H₇⁶⁺ as a centred hexagon, lowest π state: a lower bound from the local energy, built term by term

An electron moves around these fixed nuclei, with positions (x, y, z) in bohr:
  1: charge 1 at (0, 0, 0)
  2: charge 1 at (4, 0, 0)
  3: charge 1 at (2, 3.46, 0)
  4: charge 1 at (−2, 3.46, 0)
  5: charge 1 at (−4, 0, 0)
  6: charge 1 at (−2, −3.46, 0)
  7: charge 1 at (2, −3.46, 0)
E is the lowest level that is odd in z. In atomic units, without the constant repulsion between the nuclei, H = −∇²/2 + V, where V is the sum over the nuclei of −(charge)/(distance from the nucleus). The lowest such state is χ = z times a positive function, as it has no nodes beyond those that its symmetry forces. Since ∇²χ = 0, ∇²(χf) = χΔf, where Δf = ∇²f + 2∇χ·∇f/χ.
A variational calculation with many Gaussians gives E ≈ −1.4133 (computed). The task is to prove a lower bound without a basis set.

Terms that are alike share a coefficient, and are written as sums:
  Σ is over all the nuclei
  Σ_A is over nucleus 1
  Σ_B is over nuclei 2, 3, 4, 5, 6 and 7
  Σ_K is over the pairs (1, 2), (1, 3), (1, 4), (1, 5), (1, 6) and (1, 7), 4.0 apart
  Σ_L is over the pairs (2, 3), (2, 7), (3, 4), (4, 5), (5, 6) and (6, 7), 4.0 apart
  Σ_T is over the triples (1, 2, 3), (1, 2, 7), (1, 3, 4), (1, 4, 5), (1, 5, 6) and (1, 6, 7)
Inside a sum, a, b and d are the electron's distances from the first, second and third nucleus. So |∇a| = 1 and Δa = 4/a, and c = ∇a·∇b is the cosine of the angle between the directions to the two nuclei. Also r² = x² + y² + z².

The local energy of φ = χ exp(−S) is
  W = Hφ/φ = V + ΔS/2 − |∇S|²/2.
For any state ψ of this symmetry, integration by parts gives ⟨ψ|H − W|ψ⟩ = ∫|∇ψ − ψ∇φ/φ|²/2 ≥ 0, so E ≥ inf W (Barta's inequality). Here S must be finite inside the region. It may have cusps, but no kink across a surface, which would add a delta function to W. W is concave in the coefficients of S, so optimizing them is a convex problem with one constraint for each configuration, and only a few constraints are active. Adding a multiple of f to S changes W at the rate Δf/2 − ∇S·∇f. It can raise the best bound by at most its coefficient times the sum of these rates, weighted by the active constraints' Lagrange multipliers. Limits are for ε → 0⁺. Where W diverges, the constraint is that its leading coefficient is not negative, and the rates are those of that coefficient. The rates use the printed coefficients. Multipliers and optimized values are only computed. The multipliers add up to 1, apart from those where W diverges, and negligible ones are left out. “Proved” means that W ≥ the bound was verified for all configurations by interval arithmetic on boxes, with 1/r as a coordinate far away, and with each pole bounded through its coefficient. Proved bounds are rounded down, and the gaps and their percentages come from the bounds and E as printed.

Start with S = α Σ_A(a) + β Σ_B(a), a product of orbitals on all the nuclei. W's poles at the nuclei must not be negative, so α ≥ 1/2 and β ≥ 1/2. But far away all the ∇a are parallel, so |∇S|² tends to at least 49/4, and the best bound is only −49/8. S needs each cusp only near its own nucleus.

Each new term comes from a scan of simple ones, with additive constants sized from the variational calculation. Every candidate in turn is added, with all the coefficients roughly optimized, and one is picked by how close its bound comes to the computed E, with a penalty for a long formula. The other candidates shown are sampled afterwards, favouring those that gain, but leaving out any that beat it or nearly tie. Pairs of the candidates shown are tried too, though some may be skipped. A pair is kept only if it looks clearly better than those tried that include the term picked and have no tiny coefficient. The search also tries dropping a term that it added earlier, or changing any additive constant in it. These tries are reported only when they are adopted.

Round 1. About 120 candidates are tried for a term γf, including these:
  f = Σ_K(ln(a² + b²)), Δf = Σ_K(20/(a² + b²) − 4a²/(a² + b²)² − 4b²/(a² + b²)² − 8abc/(a² + b²)²).
  f = Σ_T(abd/(a + b + d)²).
  f = Σ_K(1/(a² + b²)), Δf = Σ_K(−20/(a² + b²)² + 8a²/(a² + b²)³ + 8b²/(a² + b²)³ + 16abc/(a² + b²)³).
  f = 1/Σ(a), for which, with m for the sum, ∇m = Σ((1)∇a), Δm = Σ(4/a) and Δf = 2|∇m|²/m³ − Δm/m².
  f = ln(2 Σ_A(exp(−0.6a)) + Σ_B(exp(−0.6a))).
  f = Σ_L(1/(a + b)), Δf = Σ_L(−4/(a(a + b)²) − 4/(b(a + b)²) + 4(1 + c)/(a + b)³).
  f = Σ_K(ln(a + b)), Δf = Σ_K(4/(a(a + b)) + 4/(b(a + b)) − 2(1 + c)/(a + b)²).
With all the coefficients optimized again:
  f | best γ | bound
  Σ_K(ln(a² + b²)) | no gain (meaning under about 1% of what is left to gain)
  Σ_T(abd/(a + b + d)²) | 1.3 | −1.513
  Σ_K(1/(a² + b²)) | no gain
  1/Σ(a) | −930 | −3.234
  ln(2 Σ_A(exp(−0.6a)) + Σ_B(exp(−0.6a))) | −1.0 | −1.430
  Σ_L(1/(a + b)) | −11 | −1.686
  Σ_K(ln(a + b)) | 1.5 | −1.661
Keep ln(2 Σ_A(exp(−0.6a)) + Σ_B(exp(−0.6a))), so that S = α Σ_A(a) + β Σ_B(a) + γ ln(2 Σ_A(exp(−0.6a)) + Σ_B(exp(−0.6a))).
With γ = −1.02, β = 0.127 and α = 0.02, E ≥ −1.4306 is proved, which leaves a gap of 0.017 to the computed E.
At the optimum, the active constraints are:
  (1) (0, 1.22, 1.75), 2.1 from nucleus 1: multiplier 0.84
  (2) (2.7, 4.7, 0), 1.4 from nucleus 3: multiplier 0.16

Round 2. About 90 candidates are tried for a term δf, including these:
  f = Σ_K(1/(a² + b²)).
  f = Σ_T(ln(a² + b² + d²)).
  f = ln(Σ(1/(10 + a²))), for which, with m for the sum, ∇m = Σ((−2a/(10 + a²)²)∇a), Δm = Σ(8a²/(10 + a²)³ − 10/(10 + a²)²) and Δf = Δm/m − |∇m|²/m².
  f = Σ_B(√(5 + a²)), Δf = Σ_B(5/√(5 + a²) − a²/((5 + a²)√(5 + a²))).
  f = ln(Σ(1/(3 + a²))), for which, with m for the sum, ∇m = Σ((−2a/(3 + a²)²)∇a), Δm = Σ(8a²/(3 + a²)³ − 10/(3 + a²)²) and Δf = Δm/m − |∇m|²/m².
  f = ln(Σ(a)), for which, with m for the sum, ∇m = Σ((1)∇a), Δm = Σ(4/a) and Δf = Δm/m − |∇m|²/m².
The rates are left out, because not all their weighted sums are reliable.
With all the coefficients optimized again:
  f | best δ | bound
  Σ_K(1/(a² + b²)) | 0.090 | −1.4295
  Σ_T(ln(a² + b² + d²)) | no gain
  ln(Σ(1/(10 + a²))) | no gain
  Σ_B(√(5 + a²)) | 0.093 | −1.4260
  ln(Σ(1/(3 + a²))) | 0.29 | −1.4247
  ln(Σ(a)) | no gain
Keep ln(Σ(1/(3 + a²))), so that S = α Σ_A(a) + β Σ_B(a) + γ ln(2 Σ_A(exp(−0.6a)) + Σ_B(exp(−0.6a))) + δ ln(Σ(1/(3 + a²))).
With δ = 0.3, γ = −1.28, β = 0.127 and α = 0.005, E ≥ −1.4251 is proved, which leaves a gap of 0.012.
At the optimum, the active constraints are:
  (1) (0, 1.57, 0.96), 1.8 from nucleus 1: multiplier 0.48
  (2) (0, 1, 3), 3.2 from nucleus 1: multiplier 0.4
  (3) (2.6, 4.6, 0), 1.3 from nucleus 3: multiplier 0.12

Round 3. About 90 candidates are tried for a term ηf, including these:
  f = Σ_K(ln(20 + (a − b)²)), Δf = Σ_K(8(a − b)/(a(20 + (a − b)²)) − 8(a − b)/(b(20 + (a − b)²)) + 4(1 − c)/(20 + (a − b)²) + 8(a − b)²(c − 1)/(20 + (a − b)²)²).
  f = Σ_K(1/(a + b)), Δf = Σ_K(−4/(a(a + b)²) − 4/(b(a + b)²) + 4(1 + c)/(a + b)³).
  f = Σ_T(abd/(a + b + d)²).
  f = Σ_L(ln(5 + (a − b)²)), Δf = Σ_L(8(a − b)/(a(5 + (a − b)²)) − 8(a − b)/(b(5 + (a − b)²)) + 4(1 − c)/(5 + (a − b)²) + 8(a − b)²(c − 1)/(5 + (a − b)²)²).
  f = Σ_K((a − b)²), Δf = Σ_K(20 − 8a/b − 8b/a − 4c).
  f = Σ_L((a − b)²), Δf = Σ_L(20 − 8a/b − 8b/a − 4c).
One more from the sample is left out, because its weighted sum of rates is unreliable.
With all the coefficients optimized again:
  f | rates at (1), (2), (3) | weighted sum | best η | bound
  Σ_K(ln(20 + (a − b)²)) | −0.028, 0.27, −0.28 | 0.061 | 0.079 | −1.4204
  Σ_K(1/(a + b)) | −0.101, 0.0855, 0.0940 | −0.003 | no gain
  Σ_T(abd/(a + b + d)²) | 0.23, −0.28, −0.35 | −0.044 | −0.13 | −1.4216
  Σ_L(ln(5 + (a − b)²)) | 0.0063, 0.53, −1.1 | 0.083 | 0.0023 | −1.4246
  Σ_K((a − b)²) | −1.9, 7.4, −10 | 0.85 | 0.0024 | −1.4240
  Σ_L((a − b)²) | 0.86, 3.2, −15 | −0.11 | no gain
Keep Σ_K(ln(20 + (a − b)²)), so that S = α Σ_A(a) + β Σ_B(a) + γ ln(2 Σ_A(exp(−0.6a)) + Σ_B(exp(−0.6a))) + δ ln(Σ(1/(3 + a²))) + η Σ_K(ln(20 + (a − b)²)).
With η = 0.08, δ = 0.35, γ = −1.435, β = 0.105 and α = 0.054, E ≥ −1.4208 is proved, which leaves a gap of 0.0075.
At the optimum, the active constraints are:
  (1) (0, 1.54, 0.76), 1.7 from nucleus 1: multiplier 0.44
  (2) (0, 1.3, 3.1), 3.4 from nucleus 1: multiplier 0.37
  (3) (4.1, 2.4, 0), 2.4 from nuclei 2 and 3: multiplier 0.17
  (4) (2.6, 4.6, 0), 1.3 from nucleus 3: multiplier 0.02

Round 4. About 80 candidates are tried for a term ζf, including these:
  f = Σ_L(ln(5 + (a − b)²)).
  f = ln(Σ(1/(1 + a)⁴)), for which, with m for the sum, ∇m = Σ((−4/(1 + a)⁵)∇a), Δm = Σ(20/(1 + a)⁶ − 16/(a(1 + a)⁵)) and Δf = Δm/m − |∇m|²/m².
  f = ln(0.5 Σ_A(exp(−0.6a)) + Σ_B(exp(−0.6a))).
  f = Σ_B(1/(20 + a²)), Δf = Σ_B(8a²/(20 + a²)³ − 10/(20 + a²)²).
  f = Σ_L((a − b)²).
With all the coefficients optimized again:
  f | rates at (1), (2), (3), (4) | weighted sum | best ζ | bound
  Σ_L(ln(5 + (a − b)²)) | −0.027, 0.40, −0.23, −1.1 | 0.075 | no gain
  ln(Σ(1/(1 + a)⁴)) | −0.088, 0.42, 0.32, −0.032 | 0.17 | 0.021 | −1.4188
  ln(0.5 Σ_A(exp(−0.6a)) + Σ_B(exp(−0.6a))) | −0.194, 0.238, 0.0133, −0.0252 | 0.0045 | no gain
  Σ_B(1/(20 + a²)) | −0.012, 0.010, 0.0029, 0.0093 | −0.00090 | −0.74 | −1.4200
  Σ_L((a − b)²) | 0.64, 2.7, −10, −15 | −0.72 | −0.00063 | −1.4200
Keep ln(Σ(1/(1 + a)⁴)), so that S = α Σ_A(a) + β Σ_B(a) + γ ln(2 Σ_A(exp(−0.6a)) + Σ_B(exp(−0.6a))) + δ ln(Σ(1/(3 + a²))) + η Σ_K(ln(20 + (a − b)²)) + ζ ln(Σ(1/(1 + a)⁴)).
With ζ = 0.02, η = 0.09, δ = 0.33, γ = −1.473, β = 0.0982 and α = 0.071, E ≥ −1.4191 is proved, which leaves a gap of 0.0058.
At the optimum, the active constraints are:
  (1) (0, 2.41, 1.55), 2.7 from nuclei 3 and 4: multiplier 0.52
  (2) (0, 1.5, 3.1), 3.4 from nucleus 1: multiplier 0.3
  (3) (0, 0, 1.1), 1.1 from nucleus 1: multiplier 0.15
  (4) (2.6, 4.4, 0), 1.1 from nucleus 3: multiplier 0.03

Round 5. About 80 candidates are tried for a term κf, including these:
  f = 1/Σ(a).
  f = Σ_K(b/(10 + a)), Δf = Σ_K(4/(b(10 + a)) − 4b/(a(10 + a)²) − 2c/(10 + a)² + 2b/(10 + a)³).
  f = Σ_K(ln(a² + b²)).
  f = ln(Σ(a)).
  f = Σ_K(1/(a + b)).
With all the coefficients optimized again:
  f | rates at (1), (2), (3), (4) | weighted sum | best κ | bound
  1/Σ(a) | −0.000015, 0.0022, −0.0040, 0.0029 | 0.00014 | 7.1 | −1.4181
  Σ_K(b/(10 + a)) | 0.044, −0.051, −0.061, −0.077 | −0.0039 | −0.36 | −1.4176
  Σ_K(ln(a² + b²)) | 0.094, −1.0, 1.5, −1.7 | −0.077 | −0.014 | −1.4180
  ln(Σ(a)) | 0.0089, −0.067, 0.11, −0.11 | −0.0023 | −0.42 | −1.4180
  Σ_K(1/(a + b)) | 0.019, 0.086, −0.21, 0.091 | 0.0069 | 0.026 | −1.4187
Keep Σ_K(b/(10 + a)), so that S = α Σ_A(a) + β Σ_B(a) + γ ln(2 Σ_A(exp(−0.6a)) + Σ_B(exp(−0.6a))) + δ ln(Σ(1/(3 + a²))) + η Σ_K(ln(20 + (a − b)²)) + ζ ln(Σ(1/(1 + a)⁴)) + κ Σ_K(b/(10 + a)).
With κ = −0.37, ζ = 0.038, η = 0.09, δ = 0.21, γ = −1.425, β = 0.1217 and α = 0.0235, E ≥ −1.4177 is proved, which leaves a gap of 0.0044.

So far, S = 0.0235 Σ_A(a) + 0.1217 Σ_B(a) − 1.425 ln(2 Σ_A(exp(−0.6a)) + Σ_B(exp(−0.6a))) + 0.21 ln(Σ(1/(3 + a²))) + 0.09 Σ_K(ln(20 + (a − b)²)) + 0.038 ln(Σ(1/(1 + a)⁴)) − 0.37 Σ_K(b/(10 + a))
gives E ≥ −1.4177. The gap is 0.31% of the binding energy, −E.

The search went further. Those steps are left out, as each gained little or was not proved, but they did lead to a better bound. The best one proved is E ≥ −1.4172, which leaves a gap of 0.0039, and comes from
  S = 0.011 Σ_A(a) + 0.1313 Σ_B(a) − 1.364 ln(2 Σ_A(exp(−0.6a)) + Σ_B(exp(−0.6a))) + 0.13 ln(Σ(1/(3 + a²))) + 0.11 Σ_K(ln(20 + (a − b)²)) + 0.037 ln(Σ(1/(1 + a)⁴)) − 0.6 Σ_K(b/(10 + a)) + 0.013z²/√(20 + r²).